The dipole moment μ_z of HCGe from energy bounds alone

HCGe is linear, in the order H–C–Ge along z. It has C–H = 1.09 Å and C–Ge = 1.78 Å. Ĥ is the Coulomb Hamiltonian of 7 electrons (32 more are frozen) in 8 orbitals: 8σ² 9σ² 4π³ of Hartree–Fock (ROHF) in cc-pVDZ, and the 4 virtual combinations closest to the STO-3G space. Its rounded integrals define a finite-basis problem, not the continuum one. Energies are in mEh, with totals counted from E(ROHF) = −2113.666 Eh. The spin-averaged Fock levels are 8σ −643 (42% on C), 9σ −399 (78% on Ge), 4π −311/−158, 5π 185/189, 10σ 409 (48% on Ge) and 11σ 726 (46% on C). Percentages are uncertified weights of orbitals on atoms and, below, of vectors in excitations i → a of the ROHF determinant (only the largest are listed).

ψ is the lowest of 588 ²B₂ states (in C₂v), and A is the dipole moment μ_z, Σqz over all charges q, about the centre of nuclear charge (in D). Operators are projected on these states. Enclose ⟨A⟩ in ψ from the concavity of the lowest energy of Ĥ + λA, using a sharp floor under the second level and these trial states, found anew at each λ in fixed orbitals: configuration interaction with at most a given number of unpaired electrons, the seniority. Bounds are rounded outwards. Widths are taken from the printed bounds; other table entries, intermediate steps and diagnostics use unrounded values.

As exceptions, the worked example's bounds on ⟨A⟩, its δ, each λ* and ratios quoted in the text come from the printed numbers. The Ritz bound U is rounded up, and Temple's L down.

Shell by shell, ROHF gives −19.938 (frozen electrons) + 2×5.581 (8σ) − 2×2.066 (9σ) + 3×4.381 (4π) ≈ 0.24. A's spectrum lies between A₋ = −34.2 and A₊ = 37.8. With ψ as a trial state, the lowest ²B₂ level of Ĥ + λ(A − 0.2) obeys E₀(λ) ≤ E₀(0) + λ(⟨A⟩ − 0.2). So ⟨A⟩ is enclosed by a Ritz bound U ≥ E₀(0) and Temple's L = E − σ²/(β − E) ≤ E₀(±λ), where E and σ are a trial state's mean energy and spread. β is the second level (at λ = 0, 95% 4π → 5π) rounded down, and is proved by an untimed Cholesky factorization after lifting the lowest state. λ is in mEh per D.

Seniority 3 (350 functions) has U = −61.7. At λ = 20, L = −103.83 − 112.08²/(44 + 103.83) ≈ −188.9, so ⟨A⟩ ≥ 0.2 + (−188.9 + 61.7)/20 ≈ −7. At λ = −20, L = −95.81 − 122.75²/(112 + 95.81) ≈ −168.4, so ⟨A⟩ ≤ 0.2 + (−61.7 + 168.4)/20 ≈ 6.
λ | E | σ | β | L | ⟨A⟩
−50 | −283.4 | 182 | −114 | −480.0 | ≤ 9
−20 | −95.8 | 123 | 112 | −168.4 | ≤ 6
−10 | −69.1 | 116 | 119 | −140.6 | ≤ 9
−5 | −63.0 | 113 | 117 | −134.4 | ≤ 15
0 | −61.8 | 111 | 110 | −133.7 | –
5 | −65.4 | 109 | 100 | −137.9 | ≥ −16
10 | −73.7 | 109 | 85 | −148.3 | ≥ −9
20 | −103.8 | 112 | 44 | −188.9 | ≥ −7
50 | −296.9 | 170 | −176 | −537.1 | ≥ −10

Summed over excited states, the uncertified curvature −E₀″(0) is χ = 2×2.81²/346 (78% 4π → 5π) + 2×5.32²/560 (64% 9σ → 10σ) + 2×1.33²/563 (55% 9σ² → 5π²) + 2×2.22²/686 (46% 9σ 4π → 5π 10σ) + … ≈ 0.190. If the uncertainty δ = U − L(0) = 72.0 and χ stayed constant, ±λ would give a width of 2δ/λ + χλ, which is least, 10, at λ* = √(144.0/0.190) ≈ 28. Of the actual 13, rounding aside, about 58% comes from the errors of L, 33% from curvature and the rest from the error of U.

For each trial space, trying round λ in a range set by λ*, the excitation gap and A's spread, and with the width in units of 0.218, the distance from ROHF's 0.236 to the uncertified true 0.018:
trial | dimension | ms each | δ | λ* | best λ tried | lower | upper | width
ROHF | 1 | <0.1 | 750 | 89 | 10, −20 | A₋ | A₊ | 330
seniority 1 | 70 | 0.7 | 290 | 55 | ±20 | −27 | 18 | 210
seniority 3 | 350 | 6 | 72 | 28 | ±20 | −7 | 6 | 60
seniority 5 | 560 | 16 | 1.2 | 3.6 | ±5 | −0.8 | 0.8 | 7.3

From seniority 3 to seniority 5, δ shrinks 60-fold and the width 8.1-fold. Every interval contains the ROHF value, 0.24, so the direction of the correlation shift is not decided. The sign of ⟨A⟩ is left open. Of the uncertified shift, −0.218, changes of occupation (chiefly 8σ −0.019, 9σ −0.036, 4π −0.096, 5π +0.119 and 10σ +0.019) supply −0.144. The other −0.074 is off-diagonal, A_pq times the density matrix, with its largest terms from 9σ–10σ (2×3.64×0.0471 ≈ 0.34), 4π–5π (2×3.23×(−0.0398) ≈ −0.26) and 4π–5π (2×3.79×(−0.0139) ≈ −0.11).

Varying C–Ge, with new orbitals but λ kept near its best value above, seniority 5 gives:
C–Ge | ROHF value | β − U | δ | λ | lower | upper
1.50 Å | −0.77 | 259 | 0.81 | ±5 | −1.4 | −0.3
1.78 Å | 0.24 | 182 | 1.2 | ±5 | −0.8 | 0.8
2.10 Å | 0.78 | 124 | 1.1 | ±2 | −0.1 | 1.6
2.40 Å | −0.14 | 91 | 1.1 | ±2 | 0.1 | 2.0
2.80 Å | −1.66 | 55 | 1.7 | ±2 | −0.7 | 2.1

So ⟨A⟩ has opposite signs at 1.50 Å and 2.40 Å.